Seven particles with a power-law potential: the lowest level of each permutation symmetry

Seven particles of equal mass move in the three-dimensional continuum at zero total momentum, with H = Σpᵢ²/2m + Σv(rᵢⱼ) over 21 pairs and v(r) = −1/√r. Units are ħ = m = 1. Functions of their positions are sorted by Young diagrams, from the symmetric [7] to the antisymmetric [1,1,1,1,1,1,1]. Bound the bottom E of the spectrum for each diagram. Which orderings follow?

Bounds and ranges are rounded outwards (lower ends down, upper ends up). Gaps come from the printed numbers.

Pairs. At zero total momentum H is the sum over pairs of ap² + v with a = 2/7 (Hall–Post), so an even pair is above that operator's lowest even level, and an odd pair above its lowest odd one (0 if there is none). These are at least −0.6651 and −0.4352. On average, even pairs outnumber odd ones by the diagram's content, Σ(column − row).
Stars. H is also half the sum, over each choice of a central particle, of the others moving independently around it in ap² + v with a = 1/6 (Lévy-Leblond). They must fill its levels as if each column of the diagram were one kind of fermion. Let Fₙ be the sum of the lowest n states; labels such as 1p count the levels within a partial wave. A column of length n then contributes [(7 − n)Fₙ + nFₙ₋₁]/2. The lowest states are at or above −0.7960 (1s), −0.5209 (1p ×3), −0.4783 (2s) and −0.4026 (1d ×5).
diagram | content | even, odd pairs | pairs: E ≥
[7] | 21 | 21, 0 | −13.97
[6,1] | 14 | 17.5, 3.5 | −13.17
[5,2] | 9 | 15, 6 | −12.59
[5,1,1] | 7 | 14, 7 | −12.36
[4,3] | 6 | 13.5, 7.5 | −12.25
[4,2,1] | 3 | 12, 9 | −11.90
[4,1,1,1] | 0 | 10.5, 10.5 | −11.56
[3,3,1] | 1 | 11, 10 | −11.67
[3,2,2] | −1 | 10, 11 | −11.44
[3,2,1,1] | −3 | 9, 12 | −11.21
[3,1,1,1,1] | −7 | 7, 14 | −10.75
[2,2,2,1] | −6 | 7.5, 13.5 | −10.87
[2,2,1,1,1] | −9 | 6, 15 | −10.52
[2,1,1,1,1,1] | −14 | 3.5, 17.5 | −9.95
[1,1,1,1,1,1,1] | −21 | 0, 21 | −9.14
Stars beat pairs for none of these; for [1,1,1,1,1,1,1] they give 3.5 F₆ ≥ −11.34.

Upper bounds come from one determinant for each column, a product that has exactly that symmetry because the columns fill nested sets of oscillator orbitals, the lowest being exp(−r²/2s), filled in the order x, y, z, xx, xy, xz, yy, …. With Q quanta, their internal kinetic energy is (Q + 9)/2s, and their potential energy is a sum of Talmi integrals Iₖ, the means of v in the densities r²ᵏ exp(−r²/2s). As v is concave in r², any tangent α + λr² lies above it, and that solvable problem bounds E from the same side (envelope theory). The gap to the best lower bound is relative to the size of the lower bound.
diagram | Q | ⟨V⟩ | s | E ≤ | envelope: E ≤ | gap
[7] | 0 | 21I₀ | 0.996 | −13.56 | −11.49 | 2.9%
[6,1] | 1 | (35/2)I₀ + (7/2)I₁ | 1.19 | −12.61 | −10.71 | 4.3%
[5,2] | 2 | (59/4)I₀ + (11/2)I₁ + (3/4)I₂ | 1.4 | −11.80 | −10.05 | 6.3%
[5,1,1] | 2 | 14I₀ + 7I₁ | 1.4 | −11.75 | −10.05 | 4.9%
[4,3] | 3 | (51/4)I₀ + 6I₁ + (9/4)I₂ | 1.62 | −11.11 | −9.48 | 9.3%
[4,2,1] | 3 | (23/2)I₀ + (17/2)I₁ + I₂ | 1.63 | −11.03 | −9.48 | 7.3%
[4,1,1,1] | 3 | (21/2)I₀ + (21/2)I₁ | 1.64 | −10.97 | −9.48 | 5.1%
[3,3,1] | 4 | (39/4)I₀ + (17/2)I₁ + (11/4)I₂ | 1.87 | −10.42 | −8.99 | 11%
[3,2,2] | 4 | 9I₀ + 10I₁ + 2I₂ | 1.88 | −10.37 | −8.99 | 9.4%
[3,2,1,1] | 4 | (33/4)I₀ + (23/2)I₁ + (5/4)I₂ | 1.89 | −10.32 | −8.99 | 7.9%
[3,1,1,1,1] | 5 | (27/4)I₀ + (109/8)I₁ − 2I₂ + (21/8)I₃ | 2.14 | −9.83 | −8.56 | 8.6%
[2,2,2,1] | 5 | 6I₀ + (25/2)I₁ + (5/2)I₂ | 2.16 | −9.73 | −8.56 | 10%
[2,2,1,1,1] | 6 | (81/16)I₀ + (231/16)I₁ − (33/16)I₂ + (57/16)I₃ | 2.41 | −9.33 | −8.17 | 11%
[2,1,1,1,1,1] | 7 | (25/8)I₀ + (67/4)I₁ − (35/8)I₂ + (11/2)I₃ | 2.71 | −8.86 | −7.83 | 11%
[1,1,1,1,1,1,1] | 9 | (157/8)I₁ − (31/4)I₂ + (73/8)I₃ | 3.35 | −8.05 | −7.24 | 12%

What follows. The bounds order 69 of the 105 pairs of diagrams, through chains of these steps: [7] is below [6,1]; [6,1] is below [5,2], [5,1,1], [4,3] and [4,2,1]; [5,2] and [5,1,1] are below [4,1,1,1], [3,3,1], [3,2,2] and [3,2,1,1]; [4,3], [4,2,1] and [4,1,1,1] are below [3,1,1,1,1], [2,2,2,1], [2,2,1,1,1] and [2,1,1,1,1,1]; [3,3,1], [3,2,2] and [3,2,1,1] are below [2,1,1,1,1,1] and [1,1,1,1,1,1,1]; [3,1,1,1,1], [2,2,2,1] and [2,2,1,1,1] are below [1,1,1,1,1,1,1]. The step from [7] to [6,1] costs between 0.39 and 1.36.